Ground state of 33 particles with the Coulomb repulsion 1/r in a 2D harmonic trap

33 identical classical particles move in 2 dimensions, each with the energy U = ρ²/2 at distance ρ from the centre. Each of the 528 pairs adds v = 1/r, with r the straight-line distance. Enclose the lowest energy E₀ over all configurations.

Bounds are rounded outwards (lower ones down, upper ones up). Gaps come from the printed bounds.

The tangent in r² at r = 3.21 gives v ≥ 0.46728 − 0.015117r² (rounded outwards). As Σ_pairs r² ≤ 33 Σρ², each particle is left with U − 0.498861ρ² ≥ 0, and E₀ ≥ 246.7. A regular 33-gon at ρ = 2.67 has the distances 0.508, 1.011, 1.504, 1.985, 2.447, 2.887, 3.301, 3.685, 4.036, 4.35, 4.625, 4.857, 5.046, 5.189, 5.286, 5.334. Unrounded, they give v = 1.97, 0.990, 0.665, 0.504, 0.409, 0.346, 0.303, 0.271, 0.248, 0.230, 0.216, 0.206, 0.198, 0.193, 0.189, 0.187, with U = 3.5645, so E₀ ≤ 352.8.

The best of 600 numerical descents (one mirror line), with its particles grouped by ρ, and with distances and energies from the unrounded positions:
particles | ρ | azimuths φ (°) | nearest r | ΣU | Σv within
1 | 0.004 | 192 | 1.092 | 8×10⁻⁶ | 0
6 | 1.09 to 1.12 | 43 104 163 221 279 341 | 1.05 to 1.06 | 3.666 | 9.925
11 | 1.99 to 2.16 | 12 44 76 109 141 176 208 243 275 307 340 | 1.05 to 1.16 | 23.900 | 23.280
15 | 3.11 to 3.22 | 0 24 48 71 95 121 144 167 192 217 240 263 289 312 336 | 1.09 to 1.26 | 74.720 | 32.151
Pairs between rows add 5.429 (1 with 2), 5.285 (1 with 3), 4.753 (1 with 4), 34.310 (2 with 3), 29.457 (2 with 4), 59.981 (3 with 4). The total, verified and rounded up, gives E₀ ≤ 306.86.

Let K(x, x′) = Σ_m K_m(ρ, ρ′) cos m(φ − φ′). If each K_m is a positive semidefinite form in a few functions of ρ, then Σ_ij K, with i = j included, is a sum of squares. Subtracting it and sharing the one-body terms among the pairs gives E₀ ≥ 528 min [v − 2K(x, x′) + W(x) + W(x′)] with W = [U − K(x, x)]/32. With functions adapted to the trial configuration above, a semidefinite program picks K at sampled positions, and the minimum is then bounded rigorously on small cells, and far out by the growth of U. Its dual, the relaxed optimum, is a pair distribution that no configuration need have. The table gives its (uncertified) particle count and mean ρ in zones cut midway between the rows above. Gaps are relative to 33a|v′(a)| = 30.3, with a = 1.09 the median nearest distance.
functions for m = 0, 1, … | relaxed optimum | lower bound | gap | seconds
4 2 2 1 1 1 | 2.6 at 0.45, 1.91 at 0.96, 20.16 at 2.16, 8.33 at 3.12 | 290.9 | 53% | 4.6
5 3 3 3 2 2 1 1 1 | 0.24 at 0.37, 5.96 at 0.97, 8.93 at 1.95, 17.87 at 2.93 | 300.75 | 20% | 4.7
7 5 5 4 4 3 3 2 2 2 1 1 1 | 0.58 at 0.31, 4.98 at 0.99, 10.82 at 1.91, 16.62 at 3.07 | 305.76 | 3.6% | 6.0
9 7 7 6 6 6 5 5 4 4 3 3 3 2 2 2 1 1 1 | 0.99 at 0.05, 5.92 at 1.11, 10.93 at 2.08, 15.16 at 3.14 | 306.66 | 0.66% | 24
11 9 9 8 8 8 7 7 6 6 5 5 4 4 4 3 3 3 2 2 2 1 1 1 1 | 0.99 at 0.03, 5.82 at 1.1, 11.15 at 2.08, 15.04 at 3.15 | 306.68 | 0.59% | 29

A harmonic costs nothing on a thin ring where its own sum vanishes. On the trial's largest row, the unrounded angles give Σ_ij cos m(φ − φ′) = 0.0007, 0.002, 8×10⁻⁵, 0.1, 0.06, 0.03, 0.001, 0.0008, 0.04, 0.28, 0.71, 0.002, 0.06, 0.12 for m = 1 to 14. Of the best kernel's gap of 0.18 (with shares from unrounded values), 16% is the trial's Σ_ij K, led by m = 11 (5%). Passing from sampled positions to whole cells loses 67%, and the rest is pairs above the minimum.

The number n of particles with ρ < 0.5625 is 1 in the trial and 0.99 in the best kernel's relaxed optimum. Once n is fixed, pairs with two, one or no particles there can have separate minima. For n = 1 a new kernel gives 32 × 0.5808 + 496 × 0.5808 ≥ 306.66. One more kernel is made for n = 0 and one for n = 2 to 33 together (47 s in all), and each n takes the best bound from any kernel, the earlier ones included:
n | E, at least
0 | 306.70
1 | 306.68
2 | 306.69
3 | 306.75
4 | 306.81
5 to 33 | 306.88
Bounds above 306.86 rule out all but n = 0 to 4 for a ground state. In all, 306.68 ≤ E₀ ≤ 306.86, a gap of 0.59% against the tangent's 199%.